The best order of 5 unequal line charges on a ring

5 classical particles move on a circle of radius 1: 2 of kind A (charge q = 1), 1 of kind B (charge q = 2), 1 of kind C (charge q = 3) and 1 of kind D (charge q = 9). A pair at chord distance r adds −qq′ ln r. Find the order in the ground state, and enclose its energy E₀.

Bounds, including the cost of other orders, are rounded outwards (lower ones down, upper ones up), and the closest rival's energy down and its slack up. Percentages come from the printed bounds.

Clusters first. Each pair is best off diametrically opposite, which gives AA 1 × (−0.6931), AB 2 × (−1.3863), AC 2 × (−2.0794), AD 2 × (−6.2383), BC 1 × (−4.1589), BD 1 × (−12.4766), CD 1 × (−18.715). So E₀ ≥ −55.46. The sum of a triple's three such pair energies has the minimum (certified as below) AAB −2.807 (×1), AAC −4.038 (×1), AAD −11.878 (×1), ABC −6.301 (×2), ABD −17.882 (×2), ACD −24.071 (×2), BCD −30.016 (×1). Each pair lies in 3 triples, and dividing the total by 3 gives E₀ ≥ −48.42. The 5 clusters of 4, divided by 3, give −43.51.

In a fixed cyclic order a pair's angle θ stays between 0 and 2π, and with r = 2 sin(θ/2) its energy has a second derivative of at least (1/4)qq′. Under shifts δ with Σqδ = 0, the pairs' Taylor terms ½ × (1/4)qq′(δ − δ′)² add up to 2Σqδ², as Σq = 16. So trial angles with net torques G (per radian) bound their whole order by E ≥ E_trial − Σ (1/8)G²/q. Take ABCAD at 0, 43, 106, 159, 260 degrees. For each later particle, a row gives the distance, the pair energy and the torque on that particle, each calculated from the angles.
A₁ | 0.733, 0.62121, 2.539 | 1.597, −1.40489, 1.13 | 1.967, −0.67626, 0.093 | 1.532, −3.83969, −3.776
B₂ | 1.045, −0.26408, 4.896 | 1.696, −1.05666, 0.625 | 1.897, −11.52158, −3.011
C₃ | 0.892, 0.34154, 3.009 | 1.949, −18.01394, 3.117
A₄ | 1.543, −3.90501, 3.71
particle | G | slack
A₁ | 0.014 | 2.5×10⁻⁵
B₂ | 0.029 | 5.3×10⁻⁵
C₃ | −0.1 | 0.00042
A₄ | 0.017 | 3.6×10⁻⁵
D₅ | 0.04 | 2.2×10⁻⁵
The rows' pair energies sum to −5.29963 − 12.84232 − 17.6724 − 3.90501. The minimum for ABCAD is therefore in [−39.71992, −39.71936].

trial for ABCAD | lower | upper | gap/(Σ_pairs qq′)
equal spacing | −42.2 | −37.4 | 6.0%
equilibrium rounded to 5° | −39.742 | −39.705 | 0.046%
equilibrium rounded to 1° | −39.71992 | −39.71936 | 0.00070%
equilibrium rounded to 0.1° | −39.719665 | −39.719635 | 3.8×10⁻⁵%
Here Σ_pairs qq′ = 80. Measured from the final upper bound, the cluster bounds leave 20%, 11% and 4.7%.

The closest rival, AACBD, taken at 0, 30, 80, 145, 260, has the torques −0.193, 0.111, 0.295, −0.072, −0.141, so it can't go below its energy less its slack, −39.6780 − 0.0105 = −39.6885. Certifying all 6 orders (up to rotation and reflection) at their equilibria, in interval arithmetic, took under 0.01 s.
rank | order | spacings, each to the nearest degree | E, at least
1 | ABCAD | 43, 63, 53, 101, 100 | −39.719652
2 | AACBD | 31, 50, 64, 115, 99 | −39.6826
3 | ABDAC | 42, 114, 101, 53, 50 | −39.6783
4 | ABACD | 42, 40, 51, 127, 100 | −39.612
5 | AABCD | 31, 40, 63, 127, 99 | −39.605
6 | AABDC | 29, 41, 114, 127, 50 | −39.550
The first equilibrium's energy is at most −39.719651. So −39.719652 ≤ E₀ ≤ −39.719651, and the ground state is ABCAD. Any inequivalent order costs at least 0.037 more, about 0.046% of Σ_pairs qq′.